Ground state of 27 particles with the logarithmic repulsion −ln r on a cone

27 identical classical particles lie on the cone z = 2ρ, ρ ≤ 1 (ρ is the distance from the z axis). Each of the 351 pairs adds v = −ln r, with r the straight-line distance. Enclose the lowest energy E₀ over all configurations.

Bounds are rounded outwards (lower ones down, upper ones up). Gaps come from the printed bounds, and shares of the gap are rounded so that they add up.

The tangent in r² at r = 1.8 gives v ≥ −0.087787 − 0.15433r² (rounded outwards). All points lie in a ball of squared radius 1.5625, so Σ_pairs r² ≤ 1139.0625, and E₀ ≥ −207. A regular 27-gon at ρ = 1 has the distances 0.232, 0.461, 0.684, 0.898, 1.099, 1.286, 1.455, 1.604, 1.732, 1.836, 1.916, 1.97, 1.997. Unrounded, they give v = 1.46, 0.774, 0.380, 0.108, −0.0944, −0.251, −0.375, −0.473, −0.549, −0.608, −0.650, −0.678, −0.691, so E₀ ≤ −44.4.

The best of 600 numerical descents (point group C1), with its particles grouped by place on the meridian, and with distances and energies from the unrounded positions:
particles | ρ | z | azimuths φ (°) | nearest r | Σv within
2 | 0 to 0.03 | 0 to 0.05 | 46 234 | 0.061 | 2.805
1 | 0.083 | 0.166 | 235 | 0.156 | 0
1 | 0.139 | 0.279 | 64 | 0.249 | 0
1 | 0.277 | 0.554 | 250 | 0.436 | 0
2 | 0.34 to 0.35 | 0.68 to 0.7 | 1 138 | 0.52 to 0.53 | 0.442
20 | 1 | 2 | 0 18 36 54 72 90 108 126 144 162 180 198 216 234 252 270 288 306 324 342 | 0.313 | −29.957
Pairs between rows add −77.677. The total, verified and rounded up, gives E₀ ≤ −104.38.

Let K(x, x′) = Σ_m K_m(s, s′) cos m(φ − φ′), s being the place on the meridian. If each K_m is a positive semidefinite form in a few functions of s, then Σ_ij K, with i = j included, is a sum of squares. Subtracting it and sharing the one-body terms among the pairs gives E₀ ≥ 351 min [v − 2K(x, x′) + W(x) + W(x′)] with W = −K(x, x)/26. With functions adapted to the trial configuration above, a semidefinite program picks K at sampled positions, and the minimum is then bounded rigorously on small cells that cover all positions. Its dual, the relaxed optimum, is a pair distribution that no configuration need have. The table gives its (uncertified) particle count and mean z in zones cut midway between the rows above. Gaps are relative to 27a|v′(a)| = 27.0, with a = 0.313 the median nearest distance.
functions for m = 0, 1, … | relaxed optimum | lower bound | gap | seconds
5 3 1 1 | 4.31 at ≈0, 0.01 at 0.14, 0.52 at 0.29, 0.95 at 0.58, 1.2 at 0.89, 20.01 at 1.98 | −127.0 | 84% | 4.6
7 4 3 2 1 1 1 | 3.2 at ≈0, 0.33 at 0.2, 1.35 at 0.36, 1.05 at 0.55, 1.35 at 0.96, 19.72 at 1.99 | −112.70 | 31% | 5.2
9 7 5 4 3 2 2 1 1 1 | 2.57 at ≈0, 0.28 at 0.15, 1.85 at 0.3, 0.35 at 0.53, 2.27 at 0.79, 19.68 at 2 | −107.37 | 11% | 6.0
12 10 9 7 6 5 4 4 3 2 2 1 1 1 | 2.16 at ≈0, 1.17 at 0.19, 0.89 at 0.26, 1.24 at 0.59, 1.81 at 0.76, 19.73 at 1.99 | −105.63 | 4.6% | 15
13 12 11 10 9 8 7 5 5 4 3 3 2 1 1 1 1 | 1.88 at 0.01, 1.5 at 0.16, 0.62 at 0.33, 1.24 at 0.49, 2.07 at 0.77, 19.69 at 2 | −105.47 | 4.0% | 16

A harmonic costs nothing on a thin ring where its own sum vanishes. On the trial's largest row, the unrounded angles give Σ_ij cos m(φ − φ′) = 0.0007, 0.0002, 2×10⁻⁵, 1×10⁻⁸, 5×10⁻⁹, 0, 0, 0, 0, 0, 0, 0, 0, 2×10⁻⁹ for m = 1 to 14. Of the best kernel's gap of 1.09 (with shares from unrounded values), 13% is the trial's Σ_ij K, led by m = 0 (12%). Passing from sampled positions to whole cells loses 63%, and the rest is pairs above the minimum.

The number n of particles with z < 1.375 is 7 in the trial and 7.31 in the best kernel's relaxed optimum. Once n is fixed, pairs with two, one or no particles there can have separate minima. For n = 7 a new kernel gives 21 × (−0.34678) + 140 × (−0.29812) + 190 × (−0.29357) ≥ −104.80. One more kernel is made for n = 0 to 6 together and one for n = 8 to 27 together (64 s in all), and each n takes the best bound from any kernel, the earlier ones included:
n | E, at least
0 to 4 | −100.48
5 | −102.08
6 | −103.69
7 | −104.80
8 | −104.71
9 | −104.00
10 to 27 | −103.32
Bounds above −104.38 rule out all but n = 7 and 8 for a ground state. In all, −104.80 ≤ E₀ ≤ −104.38, a gap of 1.6% against the tangent's 380%.